Sum-rule bounds on the polarizability of MgH₃⁻

MgH₃⁻ is trigonal planar, in the yz plane with one bond along z. It has Mg–H = 1.80 Å. Ĥ is the Coulomb Hamiltonian of 6 electrons (10 more are frozen) in 6 orbitals: 3a₁′² 2e′⁴ of Hartree–Fock (RHF) in aug-cc-pVDZ, and the 3 virtual combinations spanning their coupled response to an electric field along x. Its rounded integrals define a finite-basis problem, not the continuum one. Energies are in Eh, with totals counted from E(RHF) = −201.310 Eh. The Fock levels are 3a₁′ −0.236 (58% on H), 2e′ −0.158 (67% on H), v₁ 0.232 (100% on Mg) and v₂ 0.364. Percentages are uncertified weights of orbitals on sets of like atoms and, below, of vectors in excitations i → a of the RHF determinant (only the largest are listed).

ψ is the lowest of 52 ¹A₁ states (in C₂v). An excited state n, at ω above it, has strength s = |⟨n|X|ψ⟩|², where X sums the electrons' coordinates. Bound α_xx = 2Σs/ω in atomic units, from the sums m_k = Σsωᵏ, which are expectation values in ψ, and a sharp floor under ω. Bounds are rounded outwards. Widths are taken from the printed bounds; other table entries, intermediate steps and diagnostics use unrounded values.

X takes ψ into 43 excited ¹B₁ states, as 62% 2e′ → v₂ and 37% 3a₁′ → v₁. The lowest (95% 2e′ → v₁) has ω ≥ Δ = 0.205. Both ψ and Δ come from an untimed diagonalization, and are then verified. The sums are m₀ = 7.50816, m₁ = 2.39768, m₂ = 0.771745 and m₃ = 0.250618. Putting every ω at Δ gives Unsöld's α_xx ≤ 2m₀/Δ = 15.016/0.205 ≈ 73.3. The mean is a₁ = m₁/m₀ = 0.31934, so by convexity α_xx ≥ 15.016/0.31934 ≈ 47.02. With the variance b₁² = m₂/m₀ − a₁² ≈ 0.00081, the worst case is a 2×2 matrix with elements a₁, b₁ and a* that has one level at Δ. That needs a* = 0.205 + 0.00081/(0.31934 − 0.205) ≈ 0.2121, so α_xx ≤ 15.016/(0.31934 − 0.00081/0.2121) ≈ 47.6. From m₃ the true element is a₂ ≈ 0.3681, and 15.016/(0.31934 − 0.00081/0.3681) > 47.347 is a lower bound again. In general the sums through m_2k fix k Lanczos steps, and α_xx = 2m₀/(a₁ − b₁²/(a₂ − b₂²/…)). As the derivatives of 1/ω alternate in sign, this is too low when cut off after a_k (Gauss), and too high when closed by the a* that puts a pole at Δ (Radau):
k | a_k | b_k | a* | α_xx ≥ | ≤ | width/middle
1 | 0.3193 | 0.02841 | 0.2121 | 47.02 | 47.59 | 1.2%
2 | 0.3681 | 0.1491 | 0.3475 | 47.347 | 47.417 | 0.15%
3 | 1.044 | 0.07323 | 0.2127 | 47.3677 | 47.3683 | 0.0013%

The 3 steps take 0.3 ms. At k = 2, Gauss puts the rounded strengths 6.197 at 0.306 and 1.311 at 0.381, and Radau 0.215 at 0.205, 7.204 at 0.320 and 0.090 at 0.510. The uncertified spectrum's main lines are 4.85 at 0.299 (92% 3a₁′ → v₁) and 2.65 at 0.357 (92% 2e′ → v₂). Radau's pole at Δ gives 4.4% of its bound, but that level is dark. The upper side has 71% of the unrounded slack. The oscillator strengths sum to 2m₁ = 4.80, against 6 active electrons.

For comparison, coupled Hartree–Fock with all electrons and all of aug-cc-pVDZ gives α_xx = 47.4 (uncertified). At a frequency ν < 0.205, 2/ω becomes 1/(ω − ν) + 1/(ω + ν). At k = 3, the ν² coefficient of α_xx lies in [480.83, 480.96], and α_xx(ν) in:
ν | k = 1 | k = 2 | k = 3
0.061 | [48.80, 49.58] | [49.20, 49.32] | [49.2289, 49.2301]
0.12 | [54.7, 56.6] | [55.44, 55.87] | [55.5145, 55.5198]
0.18 | [68.9, 80.9] | [70.6, 75.3] | [70.958, 71.039]

Changing Mg–H from 1.80 Å, with new orbitals:
Mg–H | Δ | m₀ | a₁ | b₁ | α_xx at k = 1 | at k = 3
1.60 Å | 0.206 | 7.070 | 0.3273 | 0.0221 | [43.21, 43.52] | [43.3832, 43.3839]
2.10 Å | 0.199 | 8.138 | 0.3060 | 0.0357 | [53.1, 54.3] | [53.8864, 53.8869]
2.40 Å | 0.191 | 8.714 | 0.2926 | 0.0413 | [59.5, 61.3] | [60.7103, 60.7108]
2.90 Å | 0.173 | 9.535 | 0.2728 | 0.0485 | [69.9, 73.2] | [72.0815, 72.0820]

So α_xx rises at each step from 1.60 Å to 2.90 Å.